How coarsely a T2′ certificate can be rounded: phosphorane, in 6-31G*

Phosphorane (H₅P, SMILES [PH5]). Its nuclei are fixed at these points, in Å:
P 0 0 0
H2 0 1.487 0
H3 0 0 −1.383
H4 0 −1.487 0
H5 −1.198 0 0.692
H6 1.198 0 0.692
We keep 10 electrons in 23 localized RHF/6-31G* orbitals, and freeze 10 core electrons. Filled in Hartree–Fock: 1 = σ(P–H2), 2 = σ(P–H3), 3 = σ(P–H4), 4 = σ(P–H5), 5 = σ(P–H6). Empty: 6 = σ*(H2–P–H4), 7 = σ*(P–H3), 8 = σ*(P–H5), 9 = σ*(P–H6). Outer (empty, and beyond the valence shells): 10–18 = s, px, py, pz, dxy, dyz, dz², dxz, dx²−y² on P; 19 = s on H2; 20 = s on H3; 21 = s on H4; 22 = s on H5; 23 = s on H6.

H is the Hamiltonian in these orbitals, defined by its integrals rounded to doubles, and E₀ is its lowest singlet energy, in this finite basis and not the continuum. Energies are in millihartree, measured from the Hartree–Fock energy, rounded to −343.49749 hartree. Hartree–Fock means the solution that our iterations reach, which need not be the lowest. Bounds are proved, rounding errors included, and other numbers are only computed. The bounds are rounded outwards, and the windows between them come from the printed numbers. A solve can stop short of its optimum, usually by under 0.1 millihartree, so two solves of the same program can differ slightly.

A lower bound L comes from a semidefinite program that writes H − L as a sum of squares, plus terms that vanish at this electron number and spin. The P, Q and G conditions supply the squares O†O in which O is a sum of terms a_p a_q (P), of terms a†_p a†_q (Q), or of terms a†_p a_q and a constant (G). The T2′ condition supplies (C + u)†(C + u) + (C + v)(C + v)†, whose three-body parts cancel. Here C is a sum of cubic terms a†_p a_q a_r, and u and v are sums of single annihilators. We use the doublet part of T2′, in which C has spin ½ and is a sum of terms E_pq a_r, where E_pq = a†_p↑ a_q↑ + a†_p↓ a_q↓. The dual program minimizes the energy over one- and two-electron density matrices that give the vanishing terms a zero mean and no allowed square a negative one. No real state need have these relaxed density matrices.

An upper bound comes from a trial state, for which we try two or more choices of orbitals and starting point, suggested by a rough solve with T2′, and keep the most promising. Apart from the bound, we compute the state's second-order perturbation correction, from a random sample of its terms if there are too many to sum.

A selected-CI trial state of about 1 million determinants in natural orbitals gives E₀ ≤ −149.0, and second-order perturbation theory would lower its energy by 0.20. P, Q and G give E₀ ≥ −196.9, so the window between the bounds is 47.9 wide.

With T2′, E₀ ≥ −150.3, a window of 1.3. We write each block of that certificate as orthogonal squares. Its Q, G and cubic terms then have about 330,000 nonzero coefficients, in √hartree. That number can depend on how many T2′ squares our solver starts with. We would like fewer and shorter coefficients. The few constants and single annihilators stay as they are, once the other terms are normal-ordered with respect to Hartree–Fock.

Any coefficients prove some bound. Subtract the Q, G and T2′ squares and the vanishing terms from H, choosing the latter so that no one-electron part is left. What remains is a constant c plus a sum over pairs of electrons of one two-electron operator K, which in an exact certificate would be the Gram matrix of the P squares. Each pair contributes at least K's lowest eigenvalue λ for its spin. A singlet of N = 10 electrons has N(N + 2)/8 = 15 singlet pairs and 3N(N − 2)/8 = 30 triplet pairs. So E₀ ≥ c + 15 λ(singlet) + 30 λ(triplet). In the tables we round c and each λ down, and work out that bound from them.

First we round each coefficient to a multiple of 2⁻ᵇ. That perturbs K, and does most harm where K was nearly zero. Its eigenvalues under 1 millihartree number m = 194 of 276 for singlet pairs and 202 of 253 for triplet pairs. If the perturbation's elements in that subspace were independent, with the root mean square s, Wigner's semicircle law would put λ at −2s√m.
b | nonzero coefficients | s (singlet, triplet) | −2s√m | c | λ(singlet) | λ(triplet) | E₀ ≥
22 | 99% | 1.0×10⁻⁴, 1.0×10⁻⁴ | −0.0028, −0.0028 | −150.27 | −0.0028 | −0.0028 | −150.4
20 | 98% | 4.1×10⁻⁴, 4.1×10⁻⁴ | −0.011, −0.012 | −150.26 | −0.0114 | −0.0111 | −150.8
16 | 80% | 0.0065, 0.0064 | −0.18, −0.18 | −150.28 | −0.181 | −0.184 | −158.6
14 | 64% | 0.025, 0.023 | −0.70, −0.65 | −150.12 | −0.746 | −0.690 | −182.1
12 | 50% | 0.093, 0.087 | −2.6, −2.5 | −151.32 | −2.81 | −2.62 | −272.1
10 | 32% | 0.35, 0.32 | −9.7, −9.1 | −157.44 | −11.9 | −9.92 | −633.6
8 | 12% | 1.2, 1.0 | −33, −28 | −200.45 | −42.1 | −32.8 | −1816.0

Next we instead drop the coefficients below a threshold, and keep the others exact.
threshold | nonzero coefficients | c | λ(singlet) | λ(triplet) | E₀ ≥
1×10⁻⁵ | 77% | −150.27 | −0.101 | −0.0899 | −154.5
3×10⁻⁵ | 64% | −150.29 | −0.284 | −0.230 | −161.5
1×10⁻⁴ | 53% | −150.39 | −0.984 | −0.873 | −191.4
0.001 | 21% | −149.98 | −19.7 | −13.9 | −862.5
0.003 | 8.1% | −133.06 | −49.1 | −34.4 | −1901.6

Last, we round only the cubic terms, hold them fixed, and solve again for P, Q and G in full precision, so that those can absorb the error. To leave them more room, we may first multiply the sum of the T2′ squares by a factor θ. Without rounding, that would lose at most (1 − θ) times the 46.6 that T2′ gains. And the loss can't be less than the rounded squares' mean at the optimal relaxed density matrices, where the exact squares vanish. Our relaxed density matrices aren't fully converged, which can shift the means below by several tenths either way.
b | θ | nonzero cubic coefficients | mean of the rounded squares | E₀ ≥ | loss
11 | 1 | 130,000 | 1.1 | −241.7 | 91.4
11 | 0.98 | 130,000 | 1.1 | −166.7 | 16.4
11 | 0.9 | 130,000 | 1.0 | −158.1 | 7.8
9 | 1 | 68,000 | 9.9 | −557.1 | 406.8
9 | 0.95 | 67,000 | 9.7 | −294.7 | 144.4
9 | 0.8 | 63,000 | 9.1 | −186.5 | 36.2
8 | 1 | 39,000 | 23.4 | −921.3 | 771.0
8 | 0.8 | 35,000 | 21.3 | −240.0 | 89.7
8 | 0.7 | 33,000 | 20.0 | −219.5 | 69.2